Lehmann's and Ritz's bounds from two functions for a quadratic-plus-quartic potential on the line

(a) A particle on the line has H = −d²/dx² + V with V = 2x⁴ + x² (ħ²/2m = 1). E₀ < E₁ < … are its levels among even states. Enclose E₀ and E₁ with 2 × 2 matrices.
(b) E₀ < E₁ < … are its levels among odd states. The rest is as in (a).

Bounds, including those on roots, are rounded outwards (lower ones down, upper ones up). Percentage gaps come from the rounded numbers as printed.

(a) By symmetry all formulas are written for x > 0.

The harmonic potential V₀ = 9x² has levels eₙ = 3(4n + 1). Since
  V − V₀ + 8 = 2x⁴ − 8x² + 8 = 2(x² − 2)² ≥ 0
min–max gives E₂ ≥ 27 − 8 = 19.

Put K = H − 19, and take χ₁ = φ = e^(−3x²/2) and χ₂ = x²φ. Then Kχ₁ = (2x⁴ − 8x² − 16)φ and Kχ₂ = (2x⁶ − 8x⁴ − 4x² − 2)φ. Averaging over the normalized φ², ⟨xⁿ⁺²⟩/⟨xⁿ⟩ = (n + 1)/6, so ⟨x²⟩ = 1/6, ⟨x⁴⟩ = 1/12, ⟨x⁶⟩ = 5/72, ⟨x⁸⟩ = 35/432, ⟨x¹⁰⟩ = 35/288 and ⟨x¹²⟩ = 385/1728. Then
  A₁₁ = (χ₁, Kχ₁) = ⟨2x⁴ − 8x² − 16⟩ = 1/6 − 4/3 − 16 = −103/6
  A₁₂ = (χ₁, Kχ₂) = ⟨2x⁶ − 8x⁴ − 4x² − 2⟩ = 5/36 − 2/3 − 2/3 − 2 = −115/36
  A₂₂ = (χ₂, Kχ₂) = ⟨2x⁸ − 8x⁶ − 4x⁴ − 2x²⟩ = 35/216 − 5/9 − 1/3 − 1/3 = −229/216
  B₁₁ = (Kχ₁, Kχ₁) = ⟨4x⁸ − 32x⁶ + 256x² + 256⟩ = 35/108 − 20/9 + 128/3 + 256 = 32051/108
  B₁₂ = (Kχ₁, Kχ₂) = ⟨4x¹⁰ − 32x⁸ + 24x⁶ + 156x⁴ + 80x² + 32⟩ = 35/72 − 70/27 + 5/3 + 13 + 40/3 + 32 = 12505/216
  B₂₂ = (Kχ₂, Kχ₂) = ⟨4x¹² − 32x¹⁰ + 48x⁸ + 56x⁶ + 48x⁴ + 16x² + 4⟩ = 385/432 − 35/9 + 35/9 + 35/9 + 4 + 8/3 + 4 = 6673/432
and the overlaps are S = [[1, 1/6], [1/6, 1/12]]. A is negative definite, with determinant 1727/216.

Write E = 19 − s. Ritz's det(A + sS) = 0 is 12s² − 308s + 1727 = 0, with roots of at least 17.39159 and 8.27506. Lehmann's det(B + sA) = 0 is 186516s² − 4897100s + 28750649 = 0, with roots of at most 17.39329 and 8.86238. The latter is Ritz's method for 1/K on the vectors Kχ, and gives lower bounds on E₀ and E₁, since K has no third negative level.

So 1.60671 ≤ E₀ ≤ 1.60841 and 10.13762 ≤ E₁ ≤ 10.72494, gaps of 0.019% and 6.7% of the numerical spacing. The uncertified numerical values are 1.607541 and 10.358583.

(b) Writing ψ = xf(|x|) makes f a radial function in 3 dimensions, with ∇²f = f″ + 2f′/x and weight x². Below, x stands for |x|.

The harmonic potential V₀ = 9x² has levels eₙ = 3(4n + 3). Since
  V − V₀ + 8 = 2x⁴ − 8x² + 8 = 2(x² − 2)² ≥ 0
min–max gives E₂ ≥ 33 − 8 = 25.

Put K = H − 25, and take χ₁ = φ = e^(−3x²/2) and χ₂ = x²φ. Then Kχ₁ = (2x⁴ − 8x² − 16)φ and Kχ₂ = (2x⁶ − 8x⁴ − 4x² − 6)φ. Averaging over the normalized φ², ⟨xⁿ⁺²⟩/⟨xⁿ⟩ = (n + 3)/6, so ⟨x²⟩ = 1/2, ⟨x⁴⟩ = 5/12, ⟨x⁶⟩ = 35/72, ⟨x⁸⟩ = 35/48, ⟨x¹⁰⟩ = 385/288 and ⟨x¹²⟩ = 5005/1728. Then
  A₁₁ = (χ₁, Kχ₁) = ⟨2x⁴ − 8x² − 16⟩ = 5/6 − 4 − 16 = −115/6
  A₁₂ = (χ₁, Kχ₂) = ⟨2x⁶ − 8x⁴ − 4x² − 6⟩ = 35/36 − 10/3 − 2 − 6 = −373/36
  A₂₂ = (χ₂, Kχ₂) = ⟨2x⁸ − 8x⁶ − 4x⁴ − 6x²⟩ = 35/24 − 35/9 − 5/3 − 3 = −511/72
  B₁₁ = (Kχ₁, Kχ₁) = ⟨4x⁸ − 32x⁶ + 256x² + 256⟩ = 35/12 − 140/9 + 128 + 256 = 13369/36
  B₁₂ = (Kχ₁, Kχ₂) = ⟨4x¹⁰ − 32x⁸ + 24x⁶ + 148x⁴ + 112x² + 96⟩ = 385/72 − 70/3 + 35/3 + 185/3 + 56 + 96 = 14929/72
  B₂₂ = (Kχ₂, Kχ₂) = ⟨4x¹² − 32x¹⁰ + 48x⁸ + 40x⁶ + 112x⁴ + 48x² + 36⟩ = 5005/432 − 385/9 + 35 + 175/9 + 140/3 + 24 + 36 = 56125/432
and the overlaps are S = [[1, 1/2], [1/2, 5/12]]. A is negative definite, with determinant 18583/648.

Write E = 25 − s. Ritz's det(A + sS) = 0 is 108s² − 3060s + 18583 = 0, with roots of at least 19.5173 and 8.816. Lehmann's det(B + sA) = 0 is 222996s² − 6446700s + 40855001 = 0, with roots of at most 19.5273 and 9.3823.

So 5.4727 ≤ E₀ ≤ 5.4827 and 15.6177 ≤ E₁ ≤ 16.1840, gaps of 0.096% and 5.4% of the numerical spacing. The uncertified numerical values are 5.47578 and 15.88481.